Rydberg blockade on an 8×8 array, at detuning Δ = 1.5

64 atoms sit on a square grid of spacing 1:
  1  2  3  4  5  6  7  8
  9 10 11 12 13 14 15 16
 17 18 19 20 21 22 23 24
 25 26 27 28 29 30 31 32
 33 34 35 36 37 38 39 40
 41 42 43 44 45 46 47 48
 49 50 51 52 53 54 55 56
 57 58 59 60 61 62 63 64
A radius of 1.6 blockades 210 pairs. No such pair may be doubly excited. In units of half the Rabi frequency, H = −Σ σˣᵢ − Δk on the allowed configurations, where k counts excited atoms and Δ = 1.5. Bound the lowest energy E₀.

Bounds, including those on Hψ/ψ, ⟨k⟩ and the cliques' levels, are rounded outwards (lower ones down, upper ones up). Widths come from the printed bounds.

Keeping the blockade only inside the cliques {1,2,9,10}, {3,4,11,12}, {5,6,13,14}, {7,8,15,16}, {17,18,25,26}, {19,20,27,28}, {21,22,29,30}, {23,24,31,32}, {33,34,41,42}, {35,36,43,44}, {37,38,45,46}, {39,40,47,48}, {49,50,57,58}, {51,52,59,60}, {53,54,61,62}, {55,56,63,64} enlarges the space, which can only lower the energy. Each clique is then a superatom whose drive grows as √size, with lowest level −(1.5 + √(2.25 + 4×4))/2 > −2.887, so E₀ ≥ −16×2.887 = −46.192. Keeping it inside the larger parts {1…32} and {33…64}, with 59,925 and 59,925 states, certified diagonalization gives E₀ ≥ −20.203 − 20.203 = −40.406.

Off-diagonal elements are ≤ 0, so E₀ ≥ min Hψ/ψ for any ψ > 0 (Barta). The N(k) configurations with k excitations leave at most F(k) atoms free to be excited. Take ψ = 0.72ᵏ. Then Hψ/ψ (last column) is lowest for an excited set that leaves the most free:
k | N | F | −k/0.72 − 1.5k − 0.72F ≥
0 | 1 | 64 | −46.08
1 | 64 | 60 | −46.09
2 | 1806 | 56 | −46.1
3 | 29,708 | 52 | −46.11
4 | 317,471 | 48 | −46.12
5 | 2,326,320 | 44 | −46.13
6 | 12,033,330 | 40 | −46.14
7 | 44,601,420 | 36 | −46.15
8 | 119,138,166 | 32 | −46.16
9 | 229,095,676 | 28 | −46.16
10 | 314,949,564 | 24 | −46.17
11 | 305,560,392 | 20 | −46.18
12 | 204,883,338 | 16 | −46.19
13 | 91,802,548 | 12 | −46.2
14 | 25,952,226 | 8 | −46.21
15 | 4,142,000 | 4 | −46.22
16 | 281,571 | 0 | −46.23
So this ψ gives E₀ ≥ −46.23. From above, ψ = 0.85ᵏ weights the rows by N×0.7225ᵏ, mostly k = 6 (3.1%), k = 7 (8.4%), k = 8 (16.2%), k = 9 (22.5%), k = 10 (22.4%), k = 11 (15.7%), k = 12 (7.6%) and k = 13 (2.5%). The unrounded weights give ⟨k⟩ ≥ 9.425, so E₀ ≤ −(1.5 + 2/0.85)⟨k⟩ ≤ −36.31.

Now let ψ be any function of k. Barta gives E₀ ≥ −46.18 if every ratio r(k) = ψ(k+1)/ψ(k) has F(k)r(k) ≤ 46.18 − 1.5k − k/r(k−1). Rounding each down:
  r(0) = 46.18/64 → 0.7215
  r(1) = (46.18 − 1.5 − 1/0.7215)/60 → 0.7215
  r(2) = (46.18 − 3 − 2/0.7215)/56 → 0.7215
  r(3) = (46.18 − 4.5 − 3/0.7215)/52 → 0.7215
  then 0.7215, 0.7215, 0.7215, 0.7216, 0.7216, 0.7217, 0.7218, 0.722, 0.7224, 0.7237, 0.7293, 0.778
and finally 46.18 − 24 − 16/0.778 ≈ 1.6 ≥ 0. This is a tridiagonal eigenproblem with squared off-diagonals (k+1)F(k) = 64, 120, 168, 208, 240, 264, 280, 288, 288, 280, 264, 240, 208, 168, 120, 64. Rayleigh's upper bound replaces F(k) by its mean (k+1)N(k+1)/N(k), giving 64, 113, 148, 171, 183, 186, 182, 171, 156, 137, 117, 96.6, 75.7, 55.4, 35.9, 17.4.

Barta's and Rayleigh's bounds, each optimized separately, with parameters counted after symmetry and widths relative to the 12.42 that driving provably gains below −24:
  ψ(k), from the two tridiagonal eigenvalues (16 parameters): [−46.18, −36.42], 79%
The larger parts do better from below, and narrow that to [−40.406, −36.42], 32%.

Elsewhere ψ(k) gives [−13.26, −11.97] at Δ = −4, [−32.01, −25.35] at Δ = 0, [−51.78, −41.56] at Δ = 2 and [−323.17, −320.87] at Δ = 20. For large Δ the ends approach −16Δ − 64/Δ and −16Δ − 17.4/Δ.